N-representability conditions along a potential curve: starting from 6 electrons in 7 orbitals of Al₃⁺ as a straight chain with spacing 2.70 Å

We compare three geometries.
A. Al₃⁺, as a straight chain with spacing 2.70 Å. It lies along z.
B. Al₃⁺, as a straight chain with spacing 3.05 Å. It lies along z.
C. Al₃⁺, as a straight chain with spacing 3.95 Å. It lies along z.

We keep 6 electrons in 7 atom-centred combinations of RHF/cc-pVDZ orbitals, and freeze the other 32. They are 1 = s(Al1), 2 = s(Al3), 3 = sp(Al1), 4 = pz(Al2), 5 = sp(Al3), 6 = px(Al3), 7 = py(Al3). At B, 3 = pz(Al1) and 5 = pz(Al3). At C, 3 = pz(Al1) and 5 = pz(Al3).

H = Σ h_pq E_pq + ½ Σ (pq|rs)(E_pq E_rs − δ_qr E_ps), where E_pq = a_p†a_q + b_p†b_q, and a and b annihilate up and down electrons. Our bounds are for this finite model, defined by these rounded integrals, with h_pq = h_qp, (pq|rs) = (qp|rs) = (rs|pq) and all others zero. Repulsion integrals under 6 were replaced by their mean field. All energies are in millihartree. H leaves out the nuclear repulsion and the frozen electrons' energy, which change with the geometry, so only the gaps can be compared between geometries. Each integral is given at A/B/C.
h11 = −1412/−1389/−1337, h22 = −1412/−1389/−1337, h33 = −1241/−1205/−1114, h44 = −1350/−1254/−1054, h55 = −1241/−1205/−1114, h66 = −1223/−1172/−1094, h77 = −1223/−1172/−1094, h12 = −15/−10/−3, h13 = −106/−97/−69, h14 = 50/43/24, h15 = −14/−9/−5, h23 = −14/−9/−5, h24 = −50/−43/−24, h25 = −106/−97/−69, h34 = 172/110/33, h35 = −11/−13/−2, h45 = −172/−110/−33
(11|11) = 369/367/365, (11|22) = 86/80/65, (11|33) = 311/315/317, (11|44) = 174/163/136, (11|55) = 101/90/69, (11|66) = 89/81/65, (11|77) = 89/81/65, (22|22) = 369/367/365, (22|33) = 101/90/69, (22|44) = 174/163/136, (22|55) = 311/315/317, (22|66) = 319/319/320, (22|77) = 319/319/320, (33|33) = 335/328/314, (33|44) = 231/207/159, (33|55) = 124/105/75, (33|66) = 105/92/69, (33|77) = 105/92/69, (44|44) = 365/349/311, (44|55) = 231/207/159, (44|66) = 181/166/135, (44|77) = 181/166/135, (55|55) = 335/328/314, (55|66) = 288/284/278, (55|77) = 288/284/278, (66|66) = 318/316/313, (66|77) = 282/280/278, (77|77) = 318/316/313
(13|13) = 50/57/64, (25|25) = 50/57/64, (26|26) = 67/68/69, (27|27) = 67/68/69, (34|34) = 8/6/0, (45|45) = 8/6/0, (56|56) = 22/20/18, (57|57) = 22/20/18, (67|67) = 18/18/18
(11|13) = −9/−8/−6, (11|14) = −15/−12/0, (11|24) = −11/−8/0, (11|25) = 9/8/6, (11|34) = 8/8/8, (11|45) = 7/0/0, (22|13) = 9/8/6, (22|14) = 11/8/0, (22|24) = 15/12/0, (22|25) = −9/−8/−6, (22|34) = −7/0/0, (22|45) = −8/−8/−8, (33|13) = 33/28/17, (33|14) = −7/−9/0, (33|24) = −16/−12/0, (33|25) = 13/11/7, (33|45) = 11/7/0, (44|13) = 35/34/27, (44|14) = 20/14/6, (44|24) = −20/−14/−6, (44|25) = 35/34/27, (44|34) = −13/−8/0, (44|35) = 12/10/0, (44|45) = 13/8/0, (55|13) = 13/11/7, (55|14) = 16/12/0, (55|24) = 7/9/0, (55|25) = 33/28/17, (55|34) = −11/−7/0, (66|13) = 10/9/6, (66|14) = 11/8/0, (66|24) = 9/8/0, (66|25) = 17/14/6, (66|34) = −8/0/0, (77|13) = 10/9/6, (77|14) = 11/8/0, (77|24) = 9/8/0, (77|25) = 17/14/6, (77|34) = −8/0/0
(13|14) = 7/6/0, (13|34) = −11/−10/−7, (24|25) = −7/−6/0, (25|45) = 11/10/7, (26|56) = 15/12/0, (27|57) = 15/12/0

We want one set of conditions that bounds the energy E of the lowest singlet well at all three geometries. Which are needed where? The variational 2-RDM (two-electron reduced density matrix) lower bound, or bootstrap, is a semidefinite program. Its unknowns are the one- and two-body moments (expectation values), and it minimizes ⟨H⟩ under conditions that the true state meets. The moments that it finds, the minimizer, need not be those of any state. They can be taken real, and averaged over spin rotations and the changes of orbitals' signs that leave H unchanged. We start with the sum rules ⟨N⟩ = 6, ⟨E_pq N⟩ = 6⟨E_pq⟩ and ⟨S²⟩ = 0, and with ⟨O†O⟩ ≥ 0 for every O that removes two electrons (the P condition), adds two (Q) or moves one (G). At each step we try further conditions, going on to larger ones, up to a limit, if none gains much. We shortlist them by their results, and from that list keep the cheapest that lowers the largest gap at least two thirds as much as the best.

For orbital 1, say, α1 = a1†a1, β1 = b1†b1, α1′ = 1 − α1, n1 = E11, m1 = 2 − n1, q1 = n1 − 1, S1 is its spin, and z1, s1 and d1 project on zero, single and double occupation. Numbers are computed in floating point unless they are called proved. Proved bounds are rounded outwards. Unproved energies and gains can be off by 1 in their last digit, as we round them so that they add up. Working uses the printed numbers, an expectation value given without working uses the unrounded moments, and a 0 may be a small number rounded.

The upper bounds come from trial states. Their main configurations are given as the number of electrons in each orbital, with their weights rounded down.
At A, the lowest singlet eigenvector is at −5930.750, with 2202000 27.9%, 2201100 22.7%, 2211000 22.7%, 2210100 9.2%, 2200200 2.4%, 2220000 2.3%.
At B, the lowest singlet eigenvector is at −5685.155, with 2202000 26.6%, 2201100 23.8%, 2211000 23.6%, 2210100 10.9%, 2200200 1.9%, 2220000 1.8%.
At C, the lowest singlet eigenvector is at −5259.376, with 2201100 27.7%, 2211000 26.2%, 2202000 20.0%, 2210100 16.1%, 2200200 0.96%, 2220000 0.88%.

Step 1. P, Q and G leave gaps of 4.325, 5.859 and 13.009.

We look at A. We show a few of the moments, rounded, in units of 10⁻⁴. We mostly pick ones that differ a lot from the trial state's, or that a test below depends on.
moment | meaning | trial state | minimizer
m2 | holes in s(Al3) | 1366 | 1566
s4 | pz(Al2) singly occupied | 5178 | 5441
m1m2 | holes in s(Al1) times holes in s(Al3) | 76 | 311
m1q3 | holes in s(Al1) times excess electrons in sp(Al1) | −16 | 44
S3·S4 | spin correlation of sp(Al1) and pz(Al2) | −1914 | −2006
E62² | a pair from s(Al3) to px(Al3) | −2937 | −3220
E72² | a pair from s(Al3) to py(Al3) | −2937 | −3220
Against the trial state, the minimizer changes the terms of H that move no electrons by +1.68. Among the others, it saves most on moving a pair from s(Al3) to px(Al3) (−1.90), then a pair from s(Al3) to py(Al3) (−1.90), then an electron from s(Al3) to sp(Al3) (−1.28).

To find the numbered tests, we scan thousands of simple inequalities at the minimizer, and pick a few that it breaks, favouring short ones with a large estimated gain.

Erdahl's T1 condition is ⟨O†O + OO†⟩ ≥ 0 for any sum O of products of three annihilators. The three-body terms cancel.
(1) This tests the amplitude for moving an electron from s(Al3) to pz(Al2) with the T1 operators u = b1a3a4, v = b1a2a3 and w = a4a5b5, writing (u,v) for ⟨u†v + vu†⟩.
(u,u) = ⟨β1α3α4 + β1′α3′α4′⟩ = ⟨¼ + ¼ q3 + ¼ q4 − ¼ m1q3 − ¼ m1q4 + ¼ q3q4 − ⅓ S1·S3 − ⅓ S1·S4 + ⅓ S3·S4⟩ = 2500 + ¼(−5331) + ¼(1577) − ¼(44) − ¼(87) + ¼(−3039) − ⅓(−4) − ⅓(−15) + ⅓(−2006) ≈ 107
(v,v) = ⟨β1α2α3 + β1′α2′α3′⟩ = ⟨½ − ¼ m1 − ¼ m2 + ½ q3 + ¼ m1m2 − ¼ m1q3 − ¼ m2q3 − ⅓ S1·S2 − ⅓ S1·S3 + ⅓ S2·S3⟩ = 5000 − ¼(556) − ¼(1566) + ½(−5331) + ¼(311) − ¼(44) − ¼(−487) − ⅓(−20) − ⅓(−4) + ⅓(−236) ≈ 1922
(w,w) = ⟨α4α5β5 + α4′α5′β5′⟩ = ⟨½ − ½ s5 + ½ q4q5⟩ = 5000 − ½(3988) + ½(−2992) = 1510
(u,v) = ⟨a4†a2β1′ − a4†a2α3⟩ = ⟨−⅙ E42 + ⅓ E42m1 − ⅙ E42q3 − ⅙ E41E12 + ⅙ E32E43⟩ = −⅙(1090) + ⅓(54) − ⅙(−23) − ⅙(13) + ⅙(−1626) = −433
(u,w) = ⟨−a5†b5†b1a3⟩ = ⟨−½ E51E53⟩ = −½(−328) = 164
(v,w) = 0
For O = 9u + 2v − w, (O,O) = 81(107) + 4(1922) + 1510 + 36(−433) − 18(164) − 4(0) = −675, which is impossible. The trial state gives 654. Mixing in 675/1329 ≈ 51% of the trial state would repair it, so alone it can close at most that much of the gap.

We look at B.
moment | meaning | trial state | minimizer
s4 | pz(Al2) singly occupied | 5330 | 5734
m1m2 | holes in s(Al1) times holes in s(Al3) | 61 | 365
m1q3 | holes in s(Al1) times excess electrons in pz(Al1) | 83 | 182
S3·S4 | spin correlation of pz(Al1) and pz(Al2) | −1971 | −2099
E52² | a pair from s(Al3) to pz(Al3) | −975 | −1356
Against the trial state, the minimizer changes the terms of H that move no electrons by +0.65. Among the others, it saves most on moving a pair from s(Al3) to pz(Al3) (−2.18), then a pair from s(Al3) to px(Al3) (−2.08), then a pair from s(Al3) to py(Al3) (−2.08).

(2) This tests the amplitude for moving an electron from s(Al3) to pz(Al2) with the T1 operators u = a1a3a4 and v = a1a2a3.
(u,u) = ⟨α1α3α4 + α1′α3′α4′⟩ = ⟨¼ + ¼ q3 + ¼ q4 − ¼ m1q3 − ¼ m1q4 + ¼ q3q4 + ⅓ S1·S3 + ⅓ S1·S4 + ⅓ S3·S4⟩ = 60
(v,v) = ⟨α1α2α3 + α1′α2′α3′⟩ = ⟨½ − ¼ m1 − ¼ m2 + ½ q3 + ¼ m1m2 − ¼ m1q3 − ¼ m2q3 + ⅓ S1·S2 + ⅓ S1·S3 + ⅓ S2·S3⟩ = 1964
(u,v) = ⟨a4†a2α1′ − a4†a2α3⟩ = ⟨−⅙ E42 + ⅙ E42m1 − ⅙ E42q3 + ⅙ E41E12 + ⅙ E32E43⟩ = −379
For O = 5u + v, (O,O) = 25(60) + 1964 + 10(−379) = −326, which is impossible. The trial state gives 61.

We look at C. The unit is now 10⁻³.
moment | meaning | trial state | minimizer
m2 | holes in s(Al3) | 101 | 146
s4 | pz(Al2) singly occupied | 585 | 681
m2q5 | holes in s(Al3) times excess electrons in pz(Al3) | −23 | 12
q5n7 | excess electrons in pz(Al3) times electrons in py(Al3) | −18 | −40
E52² | a pair from s(Al3) to pz(Al3) | −103 | −171
Against the trial state, the minimizer changes the terms of H that move no electrons by −7.16. Among the others, it saves most on moving a pair from s(Al3) to pz(Al3) (−4.38), then a pair from s(Al3) to px(Al3) (−3.39), then a pair from s(Al3) to py(Al3) (−3.39).

(3) An odd number of electrons in s(Al3), px(Al3) and py(Al3) leaves a net spin. With Y = m2 − 2 q5 − n6 − n7 − 1 and T = S2 − S6 − S7, Y + 2Tz is odd, so its square is at least 1, and averaging over rotations gives 3Y² + 4T² ≥ 3.
⟨Y²⟩ = ⟨5 − m2 + 4 q5 + 3 n6 + 3 n7 + 2 z2 − 4 s5 + 2 d6 + 2 d7 − 4 m2q5 − 2 m2n6 − 2 m2n7 + 4 q5n6 + 4 q5n7 + 2 n6n7⟩ = 5000 − 146 + 4(−485) + 3(69) + 3(69) + 2(65) − 4(480) + 2(28) + 2(28) − 4(12) − 2(117) − 2(117) + 4(−40) + 4(−40) + 2(13) = 840
⟨T²⟩ = ⟨¾ s2 + ¾ s6 + ¾ s7 − 2 S2·S6 − 2 S2·S7 + 2 S6·S7⟩ = ¾(16) + ¾(13) + ¾(13) − 2(1) − 2(1) + 2(3) = 33.5
⟨3Y² + 4T² − 3⟩ = 3(840) + 4(33.5) − 3000 = −346, which is impossible. The trial state gives 318. So alone it can close at most 346/664 ≈ 52% of the gap.

(4) X = m1 − q3 − q4, or 4 less the electrons in s(Al1), pz(Al1) and pz(Al2), takes integer values, so X² ≥ X.
⟨X⟩ = ⟨m1 − q3 − q4⟩ = 61 − (−464) − 17 = 508
⟨X²⟩ = ⟨2 + m1 + 2 z1 − s3 − s4 − 2 m1q3 − 2 m1q4 + 2 q3q4⟩ = 2000 + 61 + 2(13) − 494 − 681 − 2(49) − 2(−6) + 2(−195) = 436
⟨½X(X − 1)⟩ = ½(436) − ½(508) = −36, which is impossible. The trial state gives 12.4. So alone it can close at most 36/48.4 ≈ 74% of the gap.

T2 is like T1, but for products of a creator followed by two annihilators. Braces limit O to some orbitals. Three sets in braces give the orbitals for each of O's three factors. Doublet or quartet limits O to that spin. We can ask that a few orbitals have a positive reduced density matrix, with only the electron numbers and spins that the other orbitals can complete. Its higher moments are new unknowns, shared with any other condition on those orbitals.
A condition's cost is its number of Lagrange multipliers: one for an equation or inequality, and r(r + 1)/2 for each spin block with r rows, which makes 3724 for P, Q and G. Its gain is the rise in the bound when we add it and solve again.
To search for good orbitals for a type of condition, we estimate the gains of many choices at one geometry, solve with up to three of the most promising, and list the best at that geometry. Other candidates may just take the orbitals of a numbered test. In all we solve with 16 conditions, and list 12.
condition | cost | gain at A | gain at B | gain at C | largest gap
(1) alone | 1 | 0.071 | 0.119 | 0.000 | 13.009
(4) alone | 1 | 0.000 | 0.000 | 2.442 | 10.567
(3) alone | 1 | 0.000 | 0.000 | 0.613 | 12.396
T1 on {1}{3}{2,4} | 13 | 0.066 | 0.121 | 0.073 | 12.936
(4) for every choice of orbitals | 35 | 0.000 | 0.000 | 2.442 | 10.567
density matrices of {1,3,4}, {2,3,4}, {2,3,5} and {2,4,5} | 420 | 0.598 | 1.264 | 7.408 | 5.601
T2 on {2,3,4}†{2,5}{3,4,5} | 681 | 0.318 | 0.608 | 1.943 | 11.066
doublet T1 on {1,2,3,4,5} | 820 | 1.786 | 2.618 | 5.865 | 7.144
T2 on {2,3,4}†{3,4}{1,2,5} | 837 | 0.519 | 0.691 | 1.354 | 11.655
T1 on {1,2,3,4,5} | 875 | 1.957 | 2.743 | 5.914 | 7.095
density matrix of {1,2,3,4} | 902 | 1.475 | 1.976 | 6.320 | 6.689
density matrix of {2,5,6,7} | 902 | 0.895 | 0.971 | 4.675 | 8.334
We keep the density matrices of {1,3,4}, {2,3,4}, {2,3,5} and {2,4,5}, and the gaps become 3.727, 4.595 and 5.601.

Step 2. The largest gap is at C. The unit is now 10⁻⁴.
moment | meaning | trial state | minimizer
d6 | px(Al3) doubly occupied | 195 | 242
m1m2 | holes in s(Al1) times holes in s(Al3) | 32 | 424
m2q5 | holes in s(Al3) times excess electrons in pz(Al3) | −225 | 44
S4·S6 | spin correlation of pz(Al2) and px(Al3) | 0 | −71
E52² | a pair from s(Al3) to pz(Al3) | −1027 | −1408

(5) An odd number of electrons in s(Al3), pz(Al3), px(Al3) and py(Al3) leaves a net spin. With Y = m2 − q5 − n6 − n7 and T = S2 + S5 − S6 − S7, Y + 2Tz is odd, so 3Y² + 4T² ≥ 3.
⟨Y²⟩ = ⟨1 + m2 + n6 + n7 + 2 z2 − s5 + 2 d6 + 2 d7 − 2 m2q5 − 2 m2n6 − 2 m2n7 + 2 q5n6 + 2 q5n7 + 2 n6n7⟩ = 4808
⟨T²⟩ = ⟨¾ s2 + ¾ s5 + ¾ s6 + ¾ s7 + 2 S2·S5 − 2 S2·S6 − 2 S2·S7 − 2 S5·S6 − 2 S5·S7 + 2 S6·S7⟩ = 3499
⟨3Y² + 4T² − 3⟩ = 3(4808) + 4(3499) − 30000 = −1580, which is impossible. The trial state gives 627. So alone it can close at most 1580/2207 ≈ 72% of the gap.

(6) The spin of px(Al3) can't pair fully with pz(Al1) and pz(Al2) at once. They have spin j ≤ 1, and its product with a spin ½ is at least −(j + 1)/2. So S6·(S3 + S4) ≥ −s6.
⟨s6 + S3·S6 + S4·S6⟩ = 62 + (−46) + (−71) = −55, which is impossible. The trial state gives 0.

T2′ extends T2 by letting each of its two squares add its own single annihilators, on any of the same orbitals, to O.
We solve with 16 conditions, and list 7.
condition | cost | gain at A | gain at B | gain at C | largest gap
(5) alone | 1 | 0.000 | 0.000 | 0.553 | 5.048
T2 on {6}†{6}{3,4} | 13 | 0.000 | 0.000 | 0.051 | 5.550
(6) for every choice of orbitals | 105 | 0.000 | 0.003 | 0.298 | 5.303
doublet T1 on {1,4}{1,3,4}{2,3,4,5} | 300 | 0.643 | 1.047 | 1.618 | 3.983
density matrices of {3,4,6}, {3,4,7}, {4,6,7} and {5,6,7} | 420 | 0.000 | 0.015 | 0.659 | 4.942
T2′ on {2,5,6} | 606 | 0.007 | 0.021 | 0.016 | 5.585
T1 on {1,2,3,4,5} | 875 | 1.548 | 2.006 | 2.083 | 3.518
We keep doublet T1 on {1,4}{1,3,4}{2,3,4,5}, and the gaps become 3.084, 3.548 and 3.983.

Step 3. The largest gap is at C.
moment | meaning | trial state | minimizer
d6 | px(Al3) doubly occupied | 195 | 244
m1m2 | holes in s(Al1) times holes in s(Al3) | 32 | 422
m2q5 | holes in s(Al3) times excess electrons in pz(Al3) | −225 | 131
S5·S7 | spin correlation of pz(Al3) and py(Al3) | 0 | 48
E52² | a pair from s(Al3) to pz(Al3) | −1027 | −1390

(7) The spin of pz(Al3) can couple to py(Al3) only while that holds one electron, and S5·S7 is −¾ in a singlet and ¼ in a triplet. So S5·S7 ≤ ¼ s7.
⟨¼ s7 − S5·S7⟩ = ¼(44) − 48 = −37, which is impossible. The trial state gives 0.

(8) W = 3 S4·S6 + 2 S3·S6 vanishes unless px(Al3) has an unpaired electron. If only orbital 4 has one too, W ≥ −9/4, and if only 3 has, W ≥ −3/2. If both have, W is 5/4 in the quartet and −5/4 ± ½√7 in the doublets. So, rounding down, W ≥ −(21/8) s6.
⟨(21/8) s6 + 3 S4·S6 + 2 S3·S6⟩ = (21/8)(44) + 3(−43) + 2(−59) = −131.5, which is impossible. The trial state gives 0.

We solve with 22 conditions, and list 12. From a long list like this one we also drop some at random, but never the best of all at that geometry.
condition | cost | gain at A | gain at B | gain at C | largest gap
(8) alone | 1 | 0.000 | 0.000 | 0.014 | 3.969
(7) alone | 1 | 0.000 | 0.000 | 0.004 | 3.979
density matrix of {5,7} | 15 | 0.000 | 0.000 | 0.004 | 3.979
density matrix of {3,4,6} | 105 | 0.000 | 0.000 | 0.025 | 3.958
T1 on {2,5,6,7} | 220 | 0.237 | 0.307 | 0.141 | 3.842
density matrices of {3,4,7}, {3,6,7}, {4,6,7} and {5,6,7} | 420 | 0.005 | 0.026 | 0.252 | 3.731
T1 on {2,3,4}{1,2,3,4}{2,3,4,5} | 583 | 0.537 | 0.572 | 0.199 | 3.784
T2′ on {5,6,7} | 606 | 0.005 | 0.020 | 0.147 | 3.836
T2 on {6,7}†{6,7}{1,3,4,5} | 664 | 0.040 | 0.039 | 0.258 | 3.725
T1 on {1,2,3,4,5} | 875 | 0.905 | 0.959 | 0.465 | 3.518
density matrix of {2,5,6,7} | 902 | 1.145 | 1.287 | 2.207 | 2.261
quartet T2 on {2,5,6,7}†{2,4,5,6,7}{3,4,5,6,7} | 1830 | 0.068 | 0.126 | 0.426 | 3.557
We keep the density matrix of {2,5,6,7}, and the gaps become 1.939, 2.261 and 1.776.

Step 4. The largest gap is at B.
moment | meaning | trial state | minimizer
m1m2 | holes in s(Al1) times holes in s(Al3) | 61 | 231
m1n6 | holes in s(Al1) times electrons in px(Al3) | 20 | 116
m1n7 | holes in s(Al1) times electrons in py(Al3) | 20 | 116
E42 | an electron from s(Al3) to pz(Al2) | 920 | 1000
E52² | a pair from s(Al3) to pz(Al3) | −975 | −1120

We solve with 9 conditions, and list 5.
condition | cost | gain at A | gain at B | gain at C | largest gap
T2′ on {2,4,7} | 606 | 0.000 | 0.000 | 0.000 | 2.261
T2′ on {2,3,7} | 606 | 0.000 | 0.000 | 0.000 | 2.261
doublet T1 on {1,2,3,4,5} | 820 | 0.629 | 0.652 | 0.331 | 1.609
T1 on {1,2,3,4,5} | 875 | 0.690 | 0.701 | 0.334 | 1.560
density matrices of {1,2,4,5} and {1,3,4,5} | 1804 | 1.133 | 1.428 | 1.206 | 0.833
We keep the density matrices of {1,2,4,5} and {1,3,4,5}, and the gaps become 0.806, 0.833 and 0.570.

The non-parallelity error, the largest gap less the smallest, has gone from 8.684 to 0.263. For comparison, P, Q and G would leave 1.373, 1.909 and 5.757 with all of T1 at a cost of 6958, or 0.024, 0.038 and 0.840 with all of T2′ at a cost of 74781.

For the conditions that we kept, the Lagrange multipliers write H as a constant plus terms with nonnegative expectation values (a sum-of-squares certificate, too long to print). Rounding them and the trial states, checking in exact arithmetic and rounding the result outwards proves −5931.557 ≤ E(A) ≤ −5930.750, −5685.989 ≤ E(B) ≤ −5685.155 and −5259.947 ≤ E(C) ≤ −5259.376.
Evaluating the certificate in the trial state shows where the remaining gap at B is, rounded so as to add up: 0.044 in P, 0.093 in Q, 0.227 in G, 0.074 in the density matrices of {1,3,4}, {2,3,4}, {2,3,5} and {2,4,5}, 0.198 in doublet T1 on {1,4}{1,3,4}{2,3,4,5}, 0.076 in the density matrix of {2,5,6,7} and 0.121 in the density matrices of {1,2,4,5} and {1,3,4,5}.